Sums of squares for a spin-½ chain with XIZ, ZIX, XX, XZ and ZX terms

Each site n ∈ ℤ has a spin ½, with Pauli matrices Xₙ, Yₙ, Zₙ, and

H = Σₙ [XₙZₙ₊₂ + ZₙXₙ₊₂ − 0.5 XₙXₙ₊₁ + 2 (XₙZₙ₊₁ + ZₙXₙ₊₁)].

Bound the ground-state energy per site, e, by writing H as a constant plus squares.

Bounds are rounded outwards (lower ones down, upper ones up), but values after ≈ are rounded to the nearest. Gaps come from the printed numbers.

Term by term, e ≥ −6.5. Anticommuting terms do better, with a term shared among its translates where that helps: (Z₁X₃ + X₁Z₂ + X₂Z₃)² = 3, (0.5X₁Z₃ + 0.5X₃Z₅)² = 0.5 and (−0.5X₁X₂ + Z₁X₂ + Z₂X₃)² = 2.25, so e ≥ −√3 − √0.5 − 1.5 ≥ −3.940.

A square A†A has a nonnegative mean, and a Pauli string's lies in [−1, 1]. Write ≃ for equality once summed over translates.
A = 12 − X₁X₂ + 7X₁Z₂ + 7X₂Z₃ − Z₂X₃ + 7Z₁X₃ has A†A = 293 − 24X₁X₂ + 168X₁Z₂ − 14Z₁Z₂ + 168X₂Z₃ − 14Y₂Y₃ − 24Z₂X₃ − 14X₁X₃ − 14X₁Z₃ + 168Z₁X₃ ≃ 293 − 24X₁X₂ + 336X₁Z₂ − 14Y₁Y₂ − 24Z₁X₂ − 14Z₁Z₂ − 14X₁X₃ − 14X₁Z₃ + 168Z₁X₃.
B = 12 − 2X₁X₂ + X₁Z₂ + 6Z₁X₂ + 6Z₂X₃ + 6X₁Z₃ has B†B = 257 − 48X₁X₂ + 24X₁Z₂ + 12Y₁Y₂ + 144Z₁X₂ − 24X₂Z₃ + 144Z₂X₃ + 12Z₂Z₃ + 12X₁X₃ + 144X₁Z₃ ≃ 257 − 48X₁X₂ + 12Y₁Y₂ + 288Z₁X₂ + 12Z₁Z₂ + 12X₁X₃ + 144X₁Z₃.
The summand of H is then ≃ (1/168) A†A + (5/672) B†B − 117/32 − (1/168) Y₁Y₂ − (1/168) Z₁Z₂ − (1/168) X₁X₃ + (1/84) X₁Z₃, so e ≥ −117/32 − 1/168 − 1/168 − 1/168 − 1/84 = −2477/672 ≈ −3.6860.

Matrix-product states of bond dimension χ give e ≤ −3.437 (χ = 2) and −3.4472 (χ = 4 to 32). From its unrounded means, the best has ⟨A†A⟩ = 17.6 and ⟨B†B⟩ = 15.6. With their weights these contribute 0.105 + 0.116 = 0.221 to its excess of about 0.239 over −2477/672, and the leftover strings the rest. The best product state found has −3.2604, which puts the correlation energy at about 0.1868. Gaps to −3.4472 below are fractions of that.

A semidefinite program finds the best squares built from all strings, of limited length, in a window of sites, with leftover terms of H bounded by their size:

most factors | most sites spanned | window | strings | e ≥ | gap | time
1 | 1 | 4 | 13 | −4.648 | 643% | 0.01 s
1 | 1 | 12 | 37 | −4.648 | 643% | 0.02 s
2 | 2 | 4 | 40 | −3.650 | 109% | 0.02 s
2 | 2 | 10 | 112 | −3.570 | 66% | 0.1 s
2 | 3 | 6 | 100 | −3.511 | 34% | 0.08 s
3 | 3 | 4 | 112 | −3.649 | 108% | 0.05 s
3 | 3 | 6 | 208 | −3.479 | 17% | 0.4 s
2 | 3 | 10 | 184 | −3.501 | 29% | 0.6 s
3 | 3 | 8 | 304 | −3.4568 | 5.1% | 3 s
3 | 4 | 6 | 397 | −3.479 | 17% | 2 s

So −3.4568 ≤ e ≤ −3.4472. The lower bound comes from the row (3, 3, 8), by a separate certificate that is not printed.

uncertified mean | best row's optimum | trial state
XₙZₙ₊₂ | −0.495 | −0.493
ZₙXₙ₊₂ | −0.495 | −0.493
XₙXₙ₊₁ | 0.440 | 0.447
XₙZₙ₊₁ | −0.562 | −0.559
ZₙXₙ₊₁ | −0.562 | −0.559
YₙYₙ₊₁ | 0.197 | 0.183
ZₙZₙ₊₁ | 0.342 | 0.350
XₙXₙ₊₂ | 0.472 | 0.482